Matching powers in a factorization for a decic potential on the half-line

(a) A particle on the half-line x > 0, with ψ(0) = 0, has H = −d²/dx² + V with V = 4x¹⁰ + 2x⁸ + 49x⁶/4 − 43x⁴/4 + 13x²/2 (ħ²/2m = 1). E₀ is its lowest energy. Choose the factorization so as to cancel as much of V as possible. Does it give E₀ exactly?
(b) As in (a), with V = 9x¹⁰ + 3x⁸ + 73x⁶/4 − 71x⁴/4 + 13x²/2.

Bounds are rounded outwards (lower ones down, upper ones up). Gaps and percentages come from the rounded numbers as printed.

(a) Writing ψ = xf(x) makes f a radial function in 3 dimensions, with ∇²f = f″ + 2f′/x and weight x².

For real W(x), integrating ‖f′ + Wf‖² by parts gives H = A†A + U, with A = d/dx + W and U = V + div W − W², where div W = W′ + 2W/x (it is enough to treat f that vanish near x = 0). As A†A ≥ 0, E₀ ≥ inf U, and a number lies under U if the difference can be written with no negative term. Take W = ax⁵ + bx³ + kx, and cancel the coefficients in U of
  x¹⁰: 4 − a² = 0, take a = 2
  x⁸: 2 − 2ab = 2 − 4b = 0, so b = 1/2
  x⁶: −2ak − b² + 49/4 = 12 − 4k = 0, so k = 3

With W = 2x⁵ + x³/2 + 3x,
  div W = 14x⁴ + 5x²/2 + 9 and W² = 4x¹⁰ + 2x⁸ + 49x⁶/4 + 3x⁴ + 9x²
  U = x⁴/4 + 9
  U − 9 = x⁴/4 ≥ 0
so E₀ ≥ 9, though not with equality, as U isn't constant.

Upper bound. The mean energy of any trial state is at least E₀. The state f = e^(−ax²/2) has ⟨xⁿ⁺²⟩/⟨xⁿ⟩ = (n + 3)/(2a), and kinetic energy 3a/2. So ⟨H⟩ = 3a/2 + 10395/(8a⁵) + 945/(8a⁴) + 5145/(32a³) − 645/(16a²) + 39/(4a), which has a minimum near a = 4.68, and a = 5 gives E₀ ≤ 15/2 + 2079/5000 + 189/1000 + 1029/800 − 129/80 + 39/20 < 9.73.

So 9.00 ≤ E₀ ≤ 9.73, a gap of 8.1% of the zero-point energy. Numerically (uncertified) E₀ ≈ 9.051. On the same scale the lower bound misses it by 0.56%, and the upper by 7.5%.

(b) Take W = ax⁵ + bx³ + kx, and cancel the coefficients in U of
  x¹⁰: 9 − a² = 0, take a = 3
  x⁸: 3 − 2ab = 3 − 6b = 0, so b = 1/2
  x⁶: −2ak − b² + 73/4 = 18 − 6k = 0, so k = 3

With W = 3x⁵ + x³/2 + 3x,
  div W = 21x⁴ + 5x²/2 + 9 and W² = 9x¹⁰ + 3x⁸ + 73x⁶/4 + 3x⁴ + 9x²
  U = x⁴/4 + 9
  U − 9 = x⁴/4 ≥ 0
so E₀ ≥ 9, though not with equality, as U isn't constant.

It pays to cancel less. For W = 299x⁵/100 + x³/2 + 151x/50,
  div W = 2093x⁴/100 + 5x²/2 + 453/50 and W² = 89401x¹⁰/10000 + 299x⁸/100 + 22887x⁶/1250 + 151x⁴/50 + 22801x²/2500
  U = 599x¹⁰/10000 + x⁸/100 − 149x⁶/2500 + 4x⁴/25 − 301x²/2500 + 453/50
  U − 903/100 = (x² − 1/2)²[(x² − 1)²(599x²/10000 + 3/25) + 697x⁴/10000 + 7017x²/40000] + 357x⁴/20000 + 123x²/160000 ≥ 0
so E₀ ≥ 903/100 = 9.03.

Upper bound. The state f = e^(−ax²/2) has ⟨xⁿ⁺²⟩/⟨xⁿ⟩ = (n + 3)/(2a), and kinetic energy 3a/2. So ⟨H⟩ = 3a/2 + 93555/(32a⁵) + 2835/(16a⁴) + 7665/(32a³) − 1065/(16a²) + 39/(4a), which has a minimum near a = 5.08, and a = 9/2 gives E₀ ≤ 27/4 + 385/243 + 35/81 + 2555/972 − 355/108 + 13/6 = 3329/324 < 10.275.

A more flexible state does better. Take f = (1 + 4x²)φ with φ = e^(−15x²/4), so that f′/φ = x/2 − 30x³. Averaging over the normalized φ², ⟨xⁿ⁺²⟩/⟨xⁿ⟩ = (n + 3)/15, so ⟨x²⟩ = 1/5, ⟨x⁴⟩ = 1/15, ⟨x⁶⟩ = 7/225, ⟨x⁸⟩ = 7/375, ⟨x¹⁰⟩ = 77/5625, ⟨x¹²⟩ = 1001/84375 and ⟨x¹⁴⟩ = 1001/84375. Then
  norm = ⟨16x⁴ + 8x² + 1⟩ = 16/15 + 8/5 + 1 = 11/3
  kinetic = ⟨900x⁶ − 30x⁴ + x²/4⟩ = 28 − 2 + 1/20 = 521/20
  potential = ⟨144x¹⁴ + 120x¹² + 325x¹⁰ − 135x⁸ − 79x⁶/4 + 137x⁴/4 + 13x²/2⟩ = 16016/9375 + 8008/5625 + 1001/225 − 63/25 − 553/900 + 137/60 + 13/10 = 225838/28125
and E₀ ≤ (521/20 + 225838/28125)/(11/3) < 9.295.

So 9.030 ≤ E₀ ≤ 9.295, a gap of 2.9% of the zero-point energy. Numerically (uncertified) E₀ ≈ 9.0453. On the same scale the lower bounds 9.000 and 9.030 miss it by 0.50% and 0.17%, and the upper bounds 10.275 and 9.295 by 14% and 2.8%.